Choosing moments to bound the energy of a six-site cluster with eight bonds in the attractive Hubbard model

The six sites have one orbital each, and the eight bonds are 1–2–3–4–5, 1–5, 2–4, 2–5 and 2–6. The Hamiltonian is H = −Σ tᵢⱼhᵢⱼ + U Σ nᵢ↑nᵢ↓, where hᵢⱼ = Σσ (c†ᵢσ cⱼσ + h.c.) hops along a bond. The hopping tᵢⱼ is −0.3 on 2–4 and 2–5, and −1 on the other bonds, with U = −6.

E₀ is the lowest energy of this finite lattice model with eight electrons. Which of 11 families of constraints raise a lower bound on it most?

Bounds are rounded outwards (lower ones down, upper ones up), and in the table of candidates, shares between 1.5% and 2% are rounded down. Unless stated otherwise, gaps and percentages come from the printed numbers.

The one-electron levels are −1.765, −1.618, −0.330, 0.618, 0.726 and 2.369, so eight free electrons close a shell below a gap of 0.108, at a total of −6.19. With the interaction, the best determinant found gives E₀ ≤ −25.63418, and a numerical eigenvector of spin 0 over 225 determinants gives E₀ ≤ −26.28010. Their difference, 0.64592, serves as the correlation energy.

A ground state makes the matrix ⟨A†B⟩ positive semidefinite for A, B in any list of operators, and has ⟨A†(Σnᵢ − 8)⟩ = 0, so the least ⟨H⟩ under these conditions is a lower bound. The first list has 1, cᵢσ, nᵢ, nᵢ↑nᵢ↓, cᵢ↑cᵢ↓, the spins Sᵢ and their adjoints. Averaging over spin rotations and the symmetry (1↔3, 4↔5) leaves 69 unknown moments, and the bound is −30.18873, which up to rounding is the free value plus U for four pairs. No state has the optimal moments found. They make site 2 empty, single and double with probabilities p₀ = 0.491, p₁ = 0.000 and p₂ = 0.509, for which Cauchy–Schwarz limits √(⟨h₁₂⟩² + ⟨h₂₃⟩² + ⟨h₂₄⟩² + ⟨h₂₅⟩² + ⟨h₂₆⟩²) to √(8p₁)(√p₀ + √p₂) = 0.00, yet they have √(0.846² + 0.846² + 0.066² + 0.066² + 1.600²) = 2.00.

At site 4 the equations of motion are
  [c₄↑, H] = 0.3c₂↑ + c₃↑ + c₅↑ − 6n₄↓c₄↑,
  [n₄↓c₄↑, H] = −6n₄↓c₄↑ + 0.3(n₄↓c₂↑ − S⁻₄c₂↓ + c†₂↓c₄↑c₄↓) + (n₄↓c₃↑ − S⁻₄c₃↓ + c†₃↓c₄↑c₄↓) + (n₄↓c₅↑ − S⁻₄c₅↓ + c†₅↓c₄↑c₄↓).
They suggest some of these 11 candidates, each taken together with adjoints, spin-rotated images and i ↔ j:
- Hubbard operators: nᵢ↓cᵢ↑ on the 6 sites
- bond hops: c†ᵢσ cⱼσ′ on the 8 bonds
- bond pairs: cᵢσ cⱼσ′ on the 8 bonds
- spin-dressed electrons: Sᶻᵢcⱼ↑ + S⁻ᵢcⱼ↓ on the 8 bonds
- charge-dressed electrons: nᵢcⱼ↑ on the 8 bonds
- pair-dressed holes: c†ⱼ↓cᵢ↑cᵢ↓ on the 8 bonds
- electron triples: cᵢ↑cᵢ↓cⱼ↑ on the 8 bonds
- spin-dressed Hubbard operators: Sᶻᵢ(nⱼ↓ − ½)cⱼ↑ + S⁻ᵢ(nⱼ↑ − ½)cⱼ↓ on the 8 bonds
- distant charge dressings: nᵢcₖ↑ on the 7 pairs i, k two bonds apart
- distant pair dressings: c†ₖ↓cᵢ↑cᵢ↓ on the 7 pairs i, k two bonds apart
- three-site density matrices: ρ ⪰ 0 on the 12 connected triples

Each round tries every candidate left. The table gives the share of the remaining gap that it closes, and the best is kept. A row ends when its family is kept. We stop after six rounds. Figures for sets whose bounds aren't printed use unrounded values.

candidate | round 1 | round 2 | round 3 | round 4 | round 5 | round 6
Hubbard operators | 88% | 60%
bond hops | 84% | 60% | 35% | 10% | 0.5% | 0.3%
bond pairs | 1% | 8% | 1% | 0.1% | 0% | 0%
spin-dressed electrons | 64% | 7% | 30% | 36% | 43%
charge-dressed electrons | 18% | 50% | 63%
pair-dressed holes | 0% | 40% | 45% | 61%
electron triples | 0% | 8% | 1% | 1.9% | 5% | 3%
spin-dressed Hubbard operators | 23% | 23% | 20% | 25% | 22% | 32%
distant charge dressings | 0% | 0% | 3% | 12% | 20% | 23%
distant pair dressings | 0% | 3% | 1.9% | 13% | 22% | 27%
three-site density matrices | 88%

round | added | moments | largest block | seconds for the kept set | E₀ ≥ | gap/correlation energy
1 | three-site density matrices | 518 | 8 | 0.3 | −26.73687 | 71%
2 | Hubbard operators | 518 | 8 | 0.2 | −26.46271 | 28%
3 | charge-dressed electrons | 547 | 16 | 0.3 | −26.34691 | 10%
4 | pair-dressed holes | 614 | 25 | 0.4 | −26.30623 | 4.0%
5 | spin-dressed electrons | 717 | 34 | 0.5 | −26.29509 | 2.3%
6 | spin-dressed Hubbard operators | 868 | 43 | 1.5 | −26.29035 | 1.6%

The pair-dressed holes work together with the three-site density matrices: they raise the bound by under 0.001 in round 1, but by 0.185 in round 2. Once the three-site density matrices are in, the gain from Hubbard operators falls from 3.450 to 0.27416. Leaving one family out of the final set multiplies its gap by 3.6 (three-site density matrices), 4.3 (Hubbard operators), 5.5 (charge-dressed electrons), 3.5 (pair-dressed holes), 2.00 (spin-dressed electrons) and 1.46 (spin-dressed Hubbard operators).

Here are some uncertified moments of the optima found, beside the symmetry-averaged trial state's.

moment | round 1 | round 2 | round 6 | trial state
⟨n₁⟩ | 1.408 | 1.366 | 1.388 | 1.399
⟨n₂⟩ | 0.975 | 1.063 | 1.025 | 1.000
⟨n₄⟩ | 1.214 | 1.259 | 1.218 | 1.216
⟨n₆⟩ | 1.780 | 1.688 | 1.763 | 1.771
⟨n₁↑n₁↓⟩ | 0.638 | 0.630 | 0.645 | 0.651
⟨n₂↑n₂↓⟩ | 0.411 | 0.461 | 0.441 | 0.428
⟨n₄↑n₄↓⟩ | 0.537 | 0.575 | 0.558 | 0.558
⟨n₆↑n₆↓⟩ | 0.856 | 0.815 | 0.858 | 0.862
⟨h₁₂⟩ | −0.818 | −0.708 | −0.674 | −0.678
⟨h₁₅⟩ | −0.810 | −0.711 | −0.651 | −0.640
⟨h₂₄⟩ | −0.396 | −0.270 | −0.208 | −0.202
⟨h₂₆⟩ | −0.678 | −0.649 | −0.578 | −0.580
⟨h₄₅⟩ | −0.866 | −0.691 | −0.701 | −0.698
⟨S₁·S₂⟩ | −0.048 | −0.038 | −0.034 | −0.034
⟨S₁·S₅⟩ | −0.047 | −0.038 | −0.033 | −0.033
⟨S₂·S₄⟩ | −0.007 | −0.006 | −0.005 | −0.005
⟨S₂·S₆⟩ | −0.041 | −0.037 | −0.030 | −0.030

The mean occupations per one-electron orbital, each rounded on its own, are:

level | round 1 | round 2 | round 6 | trial state
−1.765 | 1.825 | 1.822 | 1.783 | 1.780
−1.618 | 1.839 | 1.805 | 1.769 | 1.769
−0.330 | 1.758 | 1.723 | 1.693 | 1.686
0.618 | 1.360 | 1.166 | 1.208 | 1.219
0.726 | 1.209 | 1.139 | 1.155 | 1.152
2.369 | 0.009 | 0.345 | 0.392 | 0.394

With the multipliers checked in interval arithmetic, the families kept give −26.29035 ≤ E₀ ≤ −26.28010. For other values of U, here is the bracket with the first list and Hubbard operators, and the share of it that one more family closes.

U | −8 | −2 | 1 | 2 | 4 | 8 | 16
E₀ ≤ | −33.803 | −12.216 | −3.624 | −1.260 | 3.244 | 11.751 | 28.112
E₀ ≥ | −34.206 | −12.589 | −3.900 | −1.742 | 2.467 | 10.670 | 26.824
bond hops | 4% | 20% | 36% | 36% | 35% | 34% | 34%
bond pairs | 0% | 0% | 2% | 2% | 2% | 3% | 2%
spin-dressed electrons | 22% | 35% | 65% | 67% | 67% | 68% | 69%
charge-dressed electrons | 45% | 38% | 37% | 38% | 42% | 49% | 55%
pair-dressed holes | 27% | 21% | 21% | 19% | 17% | 12% | 7%
electron triples | 0% | 0% | 0% | 0% | 0% | 0% | 0%
spin-dressed Hubbard operators | 11% | 5% | 25% | 29% | 36% | 48% | 57%
distant charge dressings | 10% | 27% | 20% | 16% | 12% | 10% | 8%
distant pair dressings | 7% | 15% | 24% | 17% | 11% | 6% | 3%
three-site density matrices | 64% | 49% | 64% | 66% | 67% | 70% | 73%